Sum-rule bounds on the polarizability of HBeCN

HBeCN is linear, in the order H–Be–C–N along z. It has Be–H = 1.32 Å, Be–C = 1.66 Å and C–N = 1.16 Å. Ĥ is the Coulomb Hamiltonian of 8 electrons (10 more are frozen) in 8 orbitals: 6σ² 7σ² 1π⁴ of Hartree–Fock (RHF) in aug-cc-pVDZ, and the 4 virtual combinations spanning their coupled response to an electric field along z. Its rounded integrals define a finite-basis problem, not the continuum one. Energies are in Eh, with totals counted from E(RHF) = −107.548 Eh. The Fock levels are 6σ −0.558 (76% on N), 7σ −0.499 (52% on H), 1π −0.481 (52% on N), v₁ 0.089 (53% on Be), v₂ 0.201 and v₃ 0.392. Percentages are uncertified weights of orbitals on atoms and, below, of vectors in excitations i → a of the RHF determinant (only the largest are listed).

ψ is the lowest of 492 ¹A₁ states (in C₂v). An excited state n, at ω above it, has strength s = |⟨n|Z|ψ⟩|², where Z sums the electrons' coordinates. Bound α_zz = 2Σs/ω in atomic units, from the sums m_k = Σsωᵏ, which are expectation values in ψ, and a sharp floor under ω. Bounds are rounded outwards. Widths are taken from the printed bounds; other table entries, intermediate steps and diagnostics use unrounded values.

Z takes ψ into 491 excited ¹A₁ states, as 53% 1π → v₁, 29% 7σ → v₂ and 14% 6σ → v₃. The lowest (98% 1π → v₁) has ω ≥ Δ = 0.286. Both ψ and Δ come from an untimed diagonalization, and are then verified. The sums are m₀ = 7.64165, m₁ = 3.40636, m₂ = 1.57934 and m₃ = 0.794252. Putting every ω at Δ gives Unsöld's α_zz ≤ 2m₀/Δ = 15.283/0.286 ≈ 53.5. The mean is a₁ = m₁/m₀ = 0.44576, so by convexity α_zz ≥ 15.283/0.44576 ≈ 34.2. With the variance b₁² = m₂/m₀ − a₁² ≈ 0.00797, the worst case is a 2×2 matrix with elements a₁, b₁ and a* that has one level at Δ. That needs a* = 0.286 + 0.00797/(0.44576 − 0.286) ≈ 0.3359, so α_zz ≤ 15.283/(0.44576 − 0.00797/0.3359) ≈ 36.3. From m₃ the true element is a₂ ≈ 1.036, and 15.283/(0.44576 − 0.00797/1.036) ≈ 34.88 is a lower bound again. In general the sums through m_2k fix k Lanczos steps, and α_zz = 2m₀/(a₁ − b₁²/(a₂ − b₂²/…)). As the derivatives of 1/ω alternate in sign, this is too low when cut off after a_k (Gauss), and too high when closed by the a* that puts a pole at Δ (Radau):
k | a_k | b_k | a* | α_zz ≥ | ≤ | width/middle
1 | 0.4458 | 0.08928 | 0.3359 | 34.2 | 36.3 | 6.0%
2 | 1.036 | 0.5027 | 0.6470 | 34.88 | 35.27 | 1.1%
3 | 1.559 | 0.5083 | 0.5693 | 35.002 | 35.063 | 0.17%
4 | 1.929 | 0.6521 | 0.5988 | 35.0151 | 35.0242 | 0.026%

The 4 steps take 1 ms. At k = 2, Gauss puts the rounded strengths 7.478 at 0.433 and 0.164 at 1.049, and Radau 0.734 at 0.286, 6.861 at 0.456 and 0.047 at 1.386. The uncertified spectrum's main lines are 6.92 at 0.422 (62% 1π → v₁), 0.202 at 0.553 (85% 6σ → v₂) and 0.399 at 0.681 (72% 6σ → v₃). Radau's pole at Δ gives 15% of its bound, but that level is dark. The upper side has 66% of the unrounded slack. The oscillator strengths sum to 2m₁ = 6.81, against 8 active electrons.

For comparison, coupled Hartree–Fock with all electrons and all of aug-cc-pVDZ gives α_zz = 38.5 (uncertified). At a frequency ν < 0.286, 2/ω becomes 1/(ω − ν) + 1/(ω + ν). At k = 4, the ν² coefficient of α_zz lies in [189.71, 190.62], and α_zz(ν) in:
ν | k = 1 | k = 2 | k = 4
0.086 | [35.6, 38.3] | [36.31, 36.89] | [36.478, 36.496]
0.17 | [40.1, 46.3] | [41.2, 43.0] | [41.540, 41.620]
0.26 | [51.9, 105.7] | [54.4, 74.2] | [55.5, 57.0]

Changing Be–C from 1.66 Å, with new orbitals:
Be–C | Δ | m₀ | a₁ | b₁ | α_zz at k = 1 | at k = 4
1.40 Å | 0.284 | 7.513 | 0.4453 | 0.0772 | [33.7, 35.3] | [34.3116, 34.3171]
1.90 Å | 0.294 | 7.927 | 0.4459 | 0.101 | [35.5, 38.0] | [36.454, 36.469]

So α_zz rises at each step from 1.40 Å to 1.90 Å.